Two strictly correlated electrons in a Gaussian cloud with a dome-shaped core

In continuous three-dimensional space, two electrons have a density ρ that is the sum of a part ∝ √(1 − r²/4) for r < 2, holding 1.2, and a part ∝ exp(−r²/25), holding 0.8. Pairs at distance d repel with w = exp(−d/5)/d. V is the least mean repulsion of any plan, a joint distribution of the two positions with density ρ.

Bounds on the repulsion are rounded outwards (lower ones down, upper ones up). Gaps come from the printed numbers.

The distance is at most r₁ + r₂, with equality on opposite sides of the centre. Its mean is therefore at most ∫rρ ≈ 1.2·1.358 + 0.8·5.642 ≈ 6.143, and as w is falling and convex, V ≥ w(∫rρ) ≥ 0.0476. Convexity also makes it best to match small radii with large ones, since swapping partners brings two distances closer together whenever one pair has both larger radii. With N(r) the mean number within r, the optimal plan has N(r₁) = t and N(r₂) = 2 − t, for t uniform in (0, 1). The two radii meet at r = 1.74.

To bound its energy, cut t into K equal slices. Since w is convex, a pair's mean repulsion in a slice is at least w at its mean distance (Jensen), and at most the chord of w there, drawn across all distances that the positions' ranges allow (w at the least, if they are unbounded). For K = 5, with the chords from unrounded radii:
t | inner radius | outer radius | mean distance | repulsion ≥ | ≤
0 to 0.2 | 0 to 0.939 | 7.17 to ∞ | 0.698 + 8.84 | 0.0155 | 0.0333
0.2 to 0.4 | 0.939 to 1.20 | 5.44 to 7.17 | 1.080 + 6.257 | 0.0314 | 0.0335
0.4 to 0.6 | 1.20 to 1.40 | 3.89 to 5.44 | 1.306 + 4.677 | 0.0505 | 0.0538
0.6 to 0.8 | 1.40 to 1.58 | 1.94 to 3.89 | 1.49 + 2.88 | 0.0954 | 0.1089
0.8 to 1 | 1.58 to 1.74 | 1.74 to 1.94 | 1.66 + 1.83 | 0.1425 | 0.1433

Averaging over the slices, with the last upper bound standing for V in gap/V:
K | V ≥ | V ≤ | gap/V | time
1 | 0.0476 | 0.4053 | 524% | <0.01 s
2 | 0.0623 | 0.1065 | 65% | <0.01 s
5 | 0.06706 | 0.07456 | 11% | 0.01 s
20 | 0.06824 | 0.06883 | 0.86% | 0.03 s
100 | 0.068319 | 0.068360 | 0.060% | 0.2 s
500 | 0.0683244 | 0.0683278 | 0.0050% | 0.8 s

The dual certificate is the Kantorovich potential u, with u′(r) = w′(r + f), where f is the partner's radius, and u(∞) = 0. Then u(r₁) + u(r₂) − w(d) is greatest on the plan, where it equals 0.2005, so V = ∫ρu − 0.2005. Uncertified values:
r | N(r) | f | w(r + f) | u(r) | u(f)
0.34 | 0.010 | 11.64 | 0.0076 | 0.2001 | 0.0080
0.58 | 0.049 | 9.58 | 0.0129 | 0.1994 | 0.0140
0.85 | 0.151 | 7.735 | 0.0209 | 0.1980 | 0.0234
1.1 | 0.313 | 6.13 | 0.0326 | 0.1958 | 0.0372
1.3 | 0.492 | 4.7413 | 0.0494 | 0.1930 | 0.0569
1.4 | 0.597 | 3.915 | 0.0650 | 0.1909 | 0.0746
1.5 | 0.711 | 2.82 | 0.0976 | 0.1877 | 0.1104
1.7 | 0.950 | 1.784 | 0.1430 | 0.1747 | 0.1688
1.8 | 1.067 | 1.685 | 0.1429 | 0.1677 | 0.1757
2.9 | 1.296 | 1.494 | 0.0945 | 0.1071 | 0.1879
5.4 | 1.595 | 1.21 | 0.0403 | 0.0464 | 0.1945
7.7 | 1.847 | 0.855 | 0.0211 | 0.0236 | 0.1979